The Neumann gap of a polyomino of 15 squares

· A · · · B ·
· C D · · E ·
· F G H I J ·
K L · · · M N
· O · · · · ·

With ∂ψ/∂n = 0 on the boundary of these 15 unit squares, the continuum −∇² has λ₁ = 0. Bound λ₂. How good are the upper bounds from its area and moments?

Bounds are rounded outwards (lower ones down, upper ones up). Widths and ratios come from the printed bounds.

Let m be the mean of ψ on a square. Over adjacent pairs, Σ(m − m′)² ≤ ∫|∇ψ|², and the variance within the squares is at most ∫|∇ψ|²/π². Adding the variances between and within them gives 1/λ₂ ≤ 1/a + 1/π², where a is the gap of the squares' graph Laplacian.

Dropping CF leaves a tree. Join every pair of squares by its path. By Cauchy–Schwarz, 15/a is at most the largest total length of the paths through one link.

link | smaller side | sizes | each side's summed distances to it | total length
GH | BEHIJMN | 7, 8 | 17, 15 | 7×8 + 8×17 + 7×15 = 297
HI | BEIJMN | 6, 9 | 11, 23 | 6×9 + 9×11 + 6×23 = 291
IJ | BEJMN | 5, 10 | 6, 32 | 5×10 + 10×6 + 5×32 = 270
FG | FKLO | 4, 11 | 5, 30 | 4×11 + 11×5 + 4×30 = 219
FL | KLO | 3, 12 | 2, 41 | 3×12 + 12×2 + 3×41 = 183
DG | ACD | 3, 12 | 3, 33 | 3×12 + 12×3 + 3×33 = 171
CD | AC | 2, 13 | 1, 45 | 2×13 + 13×1 + 2×45 = 129
EJ | BE | 2, 13 | 1, 45 | 2×13 + 13×1 + 2×45 = 129
JM | MN | 2, 13 | 1, 45 | 2×13 + 13×1 + 2×45 = 129
AC | A | 1, 14 | 0, 58 | 14 + 58 = 72
BE | B | 1, 14 | 0, 58 | 14 + 58 = 72
MN | N | 1, 14 | 0, 58 | 14 + 58 = 72
KL | K | 1, 14 | 0, 54 | 14 + 54 = 68
LO | O | 1, 14 | 0, 54 | 14 + 54 = 68

So a ≥ 5/99 and λ₂ ≥ 0.0502. The full Laplacian has the diagonal (1, 1, 3, 2, 2, 3, 3, 2, 2, 3, 1, 3, 2, 1, 1). With 0.0766 taken off it, the pivots are 0.923, 0.923, 1.84, 1.38, 0.840, 2.17, 1.30, 1.16, 1.06, 0.788, 0.923, 0.469, 0.094, −9.69, 0.00057. Only N's is negative, so a > 0.0766 and λ₂ ≥ 0.0760. From above, try a bilinear ψ with these corner values:

  · −13 −13   ·   ·  22  22   ·
  · −13 −12 −11   ·  21  21   ·
  · −13 −11  −6   6  16  19   ·
−18 −16 −13  −4   6  16  19  21
−17 −17 −17   ·   ·  19  20  21
  · −18 −18   ·   ·   ·   ·   ·

Summed from A to O, ∫|∇ψ|² = (4 + 6 + 16 + 124 + 96 + 76 + 310 + 736 + 600 + 54 + 10 + 60 + 52 + 16 + 6)/6 = 361, ∫ψ² = (5854 + 16644 + 5410 + 3658 + 13386 + 6358 + 2752 + 376 + 4656 + 11052 + 10408 + 8958 + 12346 + 14770 + 11028)/36 = 3546 and ∫ψ = 3/2. Without its mean, ψ gives λ₂ ≤ 0.102. On triangles of diameter h, Crouzeix–Raviart elements with Liu's correction, and conforming linear ones, give these lower and upper bounds:

h | edges | lower | upper | width/upper | time
1 | 105 | 0.084 | 0.103 | 18% | 10 ms
1/2 | 390 | 0.0887 | 0.0961 | 7.7% | 20 ms
1/4 | 1500 | 0.0908 | 0.0938 | 3.2% | 30 ms
1/8 | 5880 | 0.0916 | 0.0928 | 1.3% | 0.2 s (also bounding λ₃ to λ₆)

From the picture's lower left corner, the centroid is (33/10, 77/30), the variances of x and y are 1153/300 and 1211/900, and their covariance is 16/75. So x, less its mean, gives λ₂ ≤ 0.261, which is 2.8 times the table's 0.0928. The disc of equal area (Szegő–Weinberger) gives 1.8412²π/15 ≤ 0.711, or 7.7 times.